Three-index conditions on a few orbitals: HBeAsH₂ with Be–As at 3.1 Å, (6e, 7o)

The model geometry is Cs, with these bond lengths in Å: Be–As 2.15; Be–H1 1.34; As–H2, As–H3 1.51. Angles: As–Be–H1 180°, H2–As–Be 90°, H2–As–H3 93°. From there Be–As is set to 3.1 Å, the pieces moving rigidly. H is the Coulomb Hamiltonian of 6 electrons in the 7 natural orbitals of a ¹A′ CASSCF/cc-pVDZ solution, with 17 inner orbitals (12 a′, 5 a″) kept full. This finite model is defined by its integrals in double precision, and its lower bounds say nothing about the continuum.

Orbitals (Cs labels; main atomic weights; outer means beyond the valence shells):
1 (a′): on As; As 4s 76%, As 4p 20%
2 (a′): σ(Be–H1); H1 1s 67%, Be 2s 26%
3 (a′): σ(Be–As); As 4p 65%, Be 2s 20%
4 (a′): σ*(Be–As); Be 2s 37%, As 4p 36%
5 (a′): σ*(Be–H1); Be 2p 61%, H1 1s 23%
6 (a′), 7 (a″): partly outer

The determinant Φ with occupations |2220000⟩ lies at −2250.4761 hartree. E is H's lowest singlet eigenvalue, in millihartree (mEh) from there, and −E will be called the correlation energy. On which orbitals must T1 and T2′ be imposed to mend the DQG lower bound?

Energy bounds are rounded outwards (lower ones down, upper ones up). The gaps and percentages that follow come from the printed numbers.

⟨H⟩ is linear in the one- and two-electron density matrices (the moments), so its minimum under conditions that every state obeys is a lower bound, here certified in interval arithmetic. The minimizing moments are called the optimum. With annihilators a, occupations n = a†a and their total N, ⟨B†B⟩ ≥ 0 for any linear combination B of monomials aa (D), a†a† (Q) or a†a (G). For aaa (T1) or a†aa (T2), the three-electron terms cancel in ⟨B†B + BB†⟩ ≥ 0. T2′ is ⟨B†B + CC†⟩ ≥ 0, where C is of type a†aa and B adds single annihilators to it. The moments are spin-invariant, and obey the sum rules ⟨X(N − 6)⟩ = ⟨XS_z⟩ = 0 for X = 1 or a†a.

Full CI (280 ¹A′ functions) gives a state Ψ with the leading weights |2220000⟩ 0.920, |2202000⟩ 0.061, |2020200⟩ 0.0056, |2020002⟩ 0.0039, |2020020⟩ 0.0039, |2021100⟩ 0.0016 and occupations 1.999, 1.966, 1.873, 0.129, 0.016, 0.009, 0.009. Ψ proves E ≤ −53.4284 and is numerically exact, so a lower bound's gap to that is its own slack. DQG gives E ≥ −54.182 in 0.4 s, a gap of 0.7536 mEh, or 1.4% of the correlation energy.

Restricted to k orbitals, T1 and T2′ are matrices with one row for each operator, or k(2k² − k + 1) spin-adapted rows. The DQG optimum, with (uncertified) occupations 1.998, 1.966, 1.871, 0.130, 0.016, 0.009, 0.009, violates them by over 10⁻⁵ on 8 of the 21 pairs, 27 of the 35 triples and 34 of the 35 quadruples of orbitals. An eigenvalue is the least value of a condition's mean square over B with coefficients of norm 1. Each line below adds the conditions on one of the most violated sets to DQG, or on all sets of a size at once, as separate matrices.
orbitals | rows | lowest eigenvalue | E ≥ | DQG gap closed
{2,4} | 14 | −0.00018 | −54.180 | 0.3%
{2,5} | 14 | −0.00011 | −54.180 | 0.3%
{2,3,4} | 48 | −0.0012 | −54.113 | 9.2%
{2,3,5} | 48 | −0.0011 | −54.057 | 17%
{3,4,5} | 48 | −0.00086 | −54.111 | 9.4%
{2,3,4,5} | 116 | −0.0034 | −53.823 | 48%
{1,2,3,4} | 116 | −0.0015 | −54.075 | 14%
{2,3,4,6} | 116 | −0.0013 | −54.092 | 12%
{2,3,4,7} | 116 | −0.0013 | −54.102 | 11%
all pairs | 294 | – | −54.176 | 0.8%
all triples | 1680 | – | −53.996 | 25%
all quadruples | 4060 | – | −53.728 | 60%

Now grow the best of those quadruples, 2 [σ(Be–H1)], 3 [σ(Be–As)], 4 [σ*(Be–As)] and 5 [σ*(Be–H1)], by adding each time the orbital that exposes the lowest eigenvalue. The DQG optimum violates T1 on the set. Take B₁ = a₄↓a₄↑a₂↑ and B₂ = a₅↑a₄↑a₃↓ (braces are anticommutators).
rounded mean of | Ψ | DQG
{B₁†, B₁} = n₂↑n₄↑n₄↓ + (1−n₂↑)(1−n₄↑)(1−n₄↓) = 1 − n₂↑ − n₄↑ − n₄↓ + n₂↑n₄↑ + n₂↑n₄↓ + n₄↑n₄↓ | 0.07594 | 0.07054
{B₂†, B₂} = n₃↓n₄↑n₅↑ + (1−n₃↓)(1−n₄↑)(1−n₅↑) | 0.00036 | 0.00045
{B₁†, B₂} = [n₄↑ + (1−n₄↑)]a†₂↑a†₄↓a₅↑a₃↓ = a†₂↑a†₄↓a₅↑a₃↓ | 0.00346 | 0.00624
In the last column the cross term's size exceeds the Cauchy–Schwarz limit √(0.07054×0.00045) = 0.00563. For B = B₁ − 9B₂, ⟨B†B + BB†⟩ = 0.07054 + 81×0.00045 − 18×0.00624 = −0.00533, against 0.04282 in Ψ.
The DQG optimum violates T2′ on the set. Take B₁ = a†₅↓a₄↑a₂↑ and B₂ = a†₂↓a₃↑a₂↑.
rounded mean of | Ψ | DQG
{B₁†, B₁} = n₂↑n₄↑(1−n₅↓) + (1−n₂↑)(1−n₄↑)n₅↓ = n₅↓ + n₂↑n₄↑ − n₂↑n₅↓ − n₄↑n₅↓ | 0.0680 | 0.0652
{B₂†, B₂} = n₂↑(1−n₂↓)n₃↑ + (1−n₂↑)n₂↓(1−n₃↑) | 0.0003 | 0.0000
{B₁†, B₂} = [n₂↑ + (1−n₂↑)]a†₂↓a†₄↑a₅↓a₃↑ = a†₂↓a†₄↑a₅↓a₃↑ | 0.0035 | 0.0062
In the last column B₂ has a mean square of about zero, which by Cauchy–Schwarz leaves no room for such a cross term. For B = B₁ − 7B₂, ⟨B†B + BB†⟩ = 0.0652 + 49×0.0000 − 14×0.0062 = −0.0216, against 0.0337 in Ψ. With 116 rows on {2,3,4,5} (0.6 s), E ≥ −53.823: 48% of the DQG gap is closed.

Adding orbital 1, 6 or 7 would expose an eigenvalue of −0.00073, −0.00044 or −0.00029, so 1 [on As] is next. The previous optimum violates T1 on the enlarged set. Take B₁ = a₅↑a₃↑a₁↑ and B₂ = a₄↑a₃↑a₁↑.
rounded mean of | Ψ | optimum
{B₁†, B₁} = n₁↑n₃↑n₅↑ + (1−n₁↑)(1−n₃↑)(1−n₅↑) = 1 − n₁↑ − n₃↑ − n₅↑ + n₁↑n₃↑ + n₁↑n₅↑ + n₃↑n₅↑ | 0.00668 | 0.00661
{B₂†, B₂} = n₁↑n₃↑n₄↑ + (1−n₁↑)(1−n₃↑)(1−n₄↑) | 0.00122 | 0.00109
{B₁†, B₂} = [n₁↑n₃↑ − (1−n₁↑)(1−n₃↑)]a†₅↑a₄↑ = −(1 − n₁↑ − n₃↑)a†₅↑a₄↑ | −0.00269 | −0.00274
In the last column the cross term's size exceeds the Cauchy–Schwarz limit √(0.00661×0.00109) = 0.00268. For B = 2B₁ + 5B₂, ⟨B†B + BB†⟩ = 4×0.00661 + 25×0.00109 − 20×0.00274 = −0.00111, against 0.00342 in Ψ.
The previous optimum violates T2′ on the enlarged set. Take B₁ = a†₁↓a₃↑a₂↑, B₂ = a†₁↓a₄↑a₃↑, B₃ = a†₃↓a₃↑a₂↑ and B₄ = a†₁↓a₂↑a₁↑.
rounded mean of | Ψ | optimum
{B₁†, B₁} = (1−n₁↓)n₂↑n₃↑ + n₁↓(1−n₂↑)(1−n₃↑) = n₁↓ − n₁↓n₂↑ − n₁↓n₃↑ + n₂↑n₃↑ | 0.001776 | 0.001648
{B₂†, B₂} = (1−n₁↓)n₃↑n₄↑ + n₁↓(1−n₃↑)(1−n₄↑) | 0.001233 | 0.001348
{B₃†, B₃} = n₂↑n₃↑(1−n₃↓) + (1−n₂↑)(1−n₃↑)n₃↓ | 0.000285 | 0.000366
{B₄†, B₄} = n₁↑(1−n₁↓)n₂↑ + (1−n₁↑)n₁↓(1−n₂↑) | 0.000034 | 0.000146
{B₁†, B₂} = −[(1−n₁↓)n₃↑ − n₁↓(1−n₃↑)]a†₂↑a₄↑ = (n₁↓ − n₃↑)a†₂↑a₄↑ | −0.000131 | −0.000123
{B₁†, B₃} = −[n₂↑n₃↑ − (1−n₂↑)(1−n₃↑)]a†₃↓a₁↓ = (1 − n₂↑ − n₃↑)a†₃↓a₁↓ | −0.000005 | 0.000293
{B₁†, B₄} = −[(1−n₁↓)n₂↑ − n₁↓(1−n₂↑)]a†₃↑a₁↑ = (n₁↓ − n₂↑)a†₃↑a₁↑ | 0.000002 | 0.000351
{B₂†, B₃} = [n₃↑ + (1−n₃↑)]a†₃↓a†₄↑a₂↑a₁↓ = a†₃↓a†₄↑a₂↑a₁↓ | −0.000009 | −0.000230
{B₂†, B₄} = [(1−n₁↓) + n₁↓]a†₃↑a†₄↑a₂↑a₁↑ = a†₃↑a†₄↑a₂↑a₁↑ | −0.000014 | −0.000350
{B₃†, B₄} = −[n₂↑ + (1−n₂↑)]a†₁↓a†₃↑a₃↓a₁↑ = −a†₁↓a†₃↑a₃↓a₁↑ | −0.000005 | −0.000019
For B = B₁ − B₂ − B₃ − 3B₄, the last column gives ⟨B†B + BB†⟩ = 0.001648 + 0.001348 + 0.000366 + 9×0.000146 + 2×0.000123 − 2×0.000293 − 6×0.000351 − 2×0.000230 − 6×0.000350 − 6×0.000019 = −0.000444, against 0.003728 in Ψ. With 230 rows on {1,2,3,4,5} (0.9 s), E ≥ −53.5921: 78% of the DQG gap is closed.

Adding orbital 6 or 7 would expose an eigenvalue of −0.00071 or −0.00039, so 6 [partly outer] is next. The previous optimum violates T1 on the enlarged set. Take B₁ = a₄↑a₂↑a₁↑, B₂ = a₅↑a₃↑a₁↑, B₃ = a₄↑a₃↑a₁↑ and B₄ = a₆↑a₄↑a₁↑.
rounded mean of | Ψ | optimum
{B₁†, B₁} = n₁↑n₂↑n₄↑ + (1−n₁↑)(1−n₂↑)(1−n₄↑) = 1 − n₁↑ − n₂↑ − n₄↑ + n₁↑n₂↑ + n₁↑n₄↑ + n₂↑n₄↑ | 0.061627 | 0.061680
{B₂†, B₂} = n₁↑n₃↑n₅↑ + (1−n₁↑)(1−n₃↑)(1−n₅↑) | 0.006684 | 0.006648
{B₃†, B₃} = n₁↑n₃↑n₄↑ + (1−n₁↑)(1−n₃↑)(1−n₄↑) | 0.001221 | 0.001174
{B₄†, B₄} = n₁↑n₄↑n₆↑ + (1−n₁↑)(1−n₄↑)(1−n₆↑) | 0.000285 | 0.000397
{B₁†, B₂} = [n₁↑ + (1−n₁↑)]a†₂↑a†₄↑a₅↑a₃↑ = a†₂↑a†₄↑a₅↑a₃↑ | 0.000021 | −0.000182
{B₁†, B₃} = [n₁↑n₄↑ − (1−n₁↑)(1−n₄↑)]a†₂↑a₃↑ = −(1 − n₁↑ − n₄↑)a†₂↑a₃↑ | −0.002274 | −0.002200
{B₁†, B₄} = −[n₁↑n₄↑ − (1−n₁↑)(1−n₄↑)]a†₂↑a₆↑ = (1 − n₁↑ − n₄↑)a†₂↑a₆↑ | 0.000151 | 0.000207
{B₂†, B₃} = [n₁↑n₃↑ − (1−n₁↑)(1−n₃↑)]a†₅↑a₄↑ = −(1 − n₁↑ − n₃↑)a†₅↑a₄↑ | −0.002688 | −0.002645
{B₂†, B₄} = [n₁↑ + (1−n₁↑)]a†₃↑a†₅↑a₆↑a₄↑ = a†₃↑a†₅↑a₆↑a₄↑ | 0.000009 | 0.000104
{B₃†, B₄} = −[n₁↑n₄↑ − (1−n₁↑)(1−n₄↑)]a†₃↑a₆↑ = (1 − n₁↑ − n₄↑)a†₃↑a₆↑ | −0.000006 | 0.000121
For B = B₁ + 8B₂ + 20B₃ − 8B₄, the last column gives ⟨B†B + BB†⟩ = 0.061680 + 64×0.006648 + 400×0.001174 + 64×0.000397 − 16×0.000182 − 40×0.002200 − 16×0.000207 − 320×0.002645 − 128×0.000104 − 320×0.000121 = −0.010496, against 0.043611 in Ψ.
The previous optimum violates T2′ on the enlarged set. Take B₁ = a†₃↑a₆↑a₁↑ and B₂ = a†₆↓a₆↑a₄↓.
rounded mean of | Ψ | optimum
{B₁†, B₁} = n₁↑(1−n₃↑)n₆↑ + (1−n₁↑)n₃↑(1−n₆↑) = n₃↑ − n₁↑n₃↑ + n₁↑n₆↑ − n₃↑n₆↑ | 0.000963 | 0.000971
{B₂†, B₂} = n₄↓n₆↑(1−n₆↓) + (1−n₄↓)(1−n₆↑)n₆↓ | 0.000012 | 0.000000
{B₁†, B₂} = [n₆↑ + (1−n₆↑)]a†₁↑a†₆↓a₄↓a₃↑ = a†₁↑a†₆↓a₄↓a₃↑ | 0.000037 | 0.000208
In the last column B₂ has a mean square of about zero, which by Cauchy–Schwarz leaves no room for such a cross term. For B = B₁ − 3B₂, ⟨B†B + BB†⟩ = 0.000971 + 9×0.000000 − 6×0.000208 = −0.000277, against 0.000849 in Ψ. With 402 rows on {1,2,3,4,5,6} (2.4 s), E ≥ −53.5391: 85% of the DQG gap is closed.

Orbital 7 [partly outer] comes last. With 644 rows on {1,2,3,4,5,6,7} (3.3 s), E ≥ −53.4310: 99.7% of the DQG gap is closed, and 0.0026 mEh (0.0049% of the correlation energy) is left.

Leaving one orbital out loses part of the full gain, from DQG to T1 and T2′ on all orbitals:
orbital | occupation in Ψ | E ≥ | share of the full gain lost
1 [on As] | 1.999 | −53.643 | 28%
2 [σ(Be–H1)] | 1.966 | −53.942 | 68%
3 [σ(Be–As)] | 1.873 | −53.973 | 72%
4 [σ*(Be–As)] | 0.129 | −53.965 | 71%
5 [σ*(Be–H1)] | 0.016 | −53.983 | 74%
6 [partly outer] | 0.009 | −53.5780 | 20%
7 [partly outer] | 0.009 | −53.5391 | 14%

So 5 of the 7 orbitals, with 36% of the rows, bring 79% of what all 7 gain.